The ground-state spin of spins 5/2 on a polyhedron of 8 triangles and 6 quadrilaterals

All 12 sites have spin s = 5/2. H = Σ J Sᵢ·Sⱼ over 24 bonds:
J = 2 on the path 2–3–…–8, 1–3, 1–5, 2–5, 2–10, 3–6, 3–9, 5–11, 7–9, 7–11, 7–12, 8–10, 9–10, 10–11, 10–12
J = 1 on 1–2, 4–6, 8–9, 11–12
Without diagonalizing, which total spin from 0 to 30 has the least energy E(S)? M is the total Sᶻ.

Bounds, including those in the coupled state's steps, are rounded outwards (lower ones down, upper ones up). Differences and the percentage come from the printed bounds.

Lieb–Mattis fails on the loop 1–2–3–1, with its 3 antiferromagnetic bonds. A best collinear state turns 3, 5, 7, 10 down and frustrates 1–2, 4–6, 8–9, 11–12, for an energy −275 + 2×25 = −225 and |M| = 10.

S(A) sums the spins on the sites A, and a ⊗ b → c gives the sizes of two spins and of their sum. In a coupled state Sᵢ acts as gᵢS(A) (projection theorem), with g = 1 at first. Joining A to B adds the energy K times the product S(A)·S(B), where K = Σ J gᵢgⱼ over the bonds between them:
  Align S(1,2,4,6,11) to 25/2: g = 1/5, inner bonds 2×1×6.25 = 12.5.
  Align S(7,10) to 5: g = 1/2.
  Align S(8,12) to 5: g = 1/2.
  S(1,2,4,6,11) with S₅, 25/2 ⊗ 5/2 → 10: product (110 − 168.75 − 8.75)/2 = −33.75, K = 5×2×(1/5) = 2, energy −67.5; g scales by (168.75 − 33.75)/110 = 27/22 and −5/22.
  S(1,2,4,5,6,11) with S₉, 10 ⊗ 5/2 → 25/2: product (168.75 − 110 − 8.75)/2 = 25, K = 0, energy 0; g scales by (110 + 25)/168.75 = 4/5 and 1/5.
  S(1,2,4,5,6,9,11) with S₃, 25/2 ⊗ 5/2 → 10: product (110 − 168.75 − 8.75)/2 = −33.75, K = 4×2×(54/275) + 2×(1/5) = 542/275, energy −7317/110; g scales by (168.75 − 33.75)/110 = 27/22 and −5/22.
  S(1…6,9,11) with S(8,12), 10 ⊗ 5 → 15: product (240 − 110 − 30)/2 = 50, K = 1×(27/110)×(1/2) + 1×(729/3025)×(1/2) = 2943/12100, energy 2943/242; g scales by (110 + 50)/240 = 2/3 and 1/3.
  S(1…6,8,9,11,12) with S(7,10), 15 ⊗ 5 → 10: product (110 − 240 − 30)/2 = −80, K = 4×2×(486/3025)×(1/2) + 4×2×(1/6)×(1/2) + 2×2×(9/55)×(1/2) > 1.63658, energy < −130.926.
So min E ≤ 12.5 − 67.5 − 7317/110 + 2943/242 − 130.926 < −240.28, with S = 10. A matrix-product state certifies E(10) ≤ −243.3. Any sector with a lower bound above that is out.

Split H − 15.1M into solvable pieces and their symmetry images, whose minima add up to a lower bound. M′ is a piece's own M:
  0.2 S₃·S(1,9) − 0.7M′ is least at 5/2 ⊗ 5 → 5/2: 0.2×(−15) − 0.7×(5/2) = −4.75 [8 images]
  0.4 S₃·S(1,4,9) − 2.4M′ is least at 5/2 ⊗ 15/2 → 5: 0.4×(−21.25) − 2.4×5 = −20.5; likewise S₅·S(1,4,11), S₇·S(6,8,12) and S₁₀·S(2,8,12)
  0.25 S(1,2,3)² − 1.75M′ is least at spin 5/2: 0.25×8.75 − 1.75×(5/2) = −2.1875 [8 images]
  0.6 S(2,9)·S(3,10) − 1.2M′ is least at 5 ⊗ 5 → 1: 0.6×(−29) − 1.2×1 = −18.6; likewise S(2,11)·S(5,10), S(3,7)·S(6,9) and S(5,7)·S(6,11)
  0.9 S(3,5)·S(1,2,4,6) − 5.4M′ is least at 5 ⊗ 10 → 5: 0.9×(−55) − 5.4×5 = −76.5; likewise S(7,10)·S(8,9,11,12)
Bonds in several pieces get their full J: 2×0.5 = 1 on 1–2; 0.9 + 0.5 + 0.4 + 0.2 = 2 on 1–3; 0.9 + 0.6 + 0.5 = 2 on 2–3; 2×0.6 + 0.4 + 2×0.2 = 2 on 2–10 (and bonds equivalent by symmetry). The pieces' fields total 5.4 + 2×2.4 + 2×1.75 + 2×0.7 = 15.1 on 1, 4, 8, 12; 5.4 + 2.4 + 2×1.75 + 2×1.2 + 2×0.7 = 15.1 on 2, 3, 5, 6, 7, 9, 10, 11. Subtract the squares' s(s+1) terms, 52.5. The sum is −8×4.75 − 4×20.5 − 8×2.1875 − 4×18.6 − 2×76.5 − 52.5 = −417.4, so at M = S, E(S) ≥ −417.4 + 15.1S. That reaches −243.3 at S ≈ 11.53, and excludes S ≥ 12.

A moment bound minimizes ⟨H⟩ requiring only ⟨O†O⟩ ≥ 0 for spin polynomials O of a given degree (at degree 3, scalars and vectors on connected sites), and that S² acts as S(S+1) in the moments used. Optimality adds two facts about a sector's lowest state: ⟨[H, Sᵢ·Sⱼ×Sₖ]⟩ = 0, and ⟨[O, [H, O]]⟩ ≥ 0 for O = Σ c Sᵢ·Sⱼ. Certified bounds on E(S) (costs are for S = 10), with a dash where one wasn't run:
S | multiplets | degree 1 (15 moments, <0.1 s) ≥ | degree 2 (360, 0.4 s) ≥ | + optimality (360, 0.4 s) ≥ | + degree 3 (2651, 12 s) ≥ | trial ≤
0 | 1,949,156 | −240.78 | −193.93 | – | – | –
1 | 5,696,691 | −252.05 | −200.52 | – | – | –
2 | 9,010,561 | −259.80 | −206.55 | – | – | –
3 | 1.2×10⁷ | −267.03 | −212.16 | – | – | –
4 | 1.3×10⁷ | −273.86 | −217.42 | – | – | –
5 | 1.4×10⁷ | −280.35 | −222.38 | – | – | –
6 | 1.5×10⁷ | −286.52 | −227.07 | – | – | –
7 | 1.4×10⁷ | −292.41 | −231.49 | – | – | –
8 | 1.3×10⁷ | −298.02 | −235.69 | – | – | –
9 | 1.1×10⁷ | −303.38 | −239.65 | −239.62 | −239.36 | −239.30
10 | 9,383,451 | −308.50 | −243.39 | −243.37 | −243.31 | −243.30
11 | 7,582,366 | −313.38 | −229.94 | −229.85 | −229.56 | −229.52
The spins not listed are already excluded.

Degree 1 removes S = 0; degree 2 removes S = 1 to 9 and 11. E(10) is enclosed to 0.01 (0.0041% of 243.3). So the ground state has S = 10, as the collinear state suggests. The lowest level of another spin lies between −239.36 + 243.3 = 3.94 and −239.3 + 243.31 = 4.01 higher.

Uncertified mean ⟨Sᶻᵢ⟩ at M = S = 10 in the last relaxation (trial state in brackets): 2.38 (2.38) on {1,4,8,12}, 2.34 (2.34) on {2,6,9,11}, −2.22 (−2.22) on {3,5,7,10}.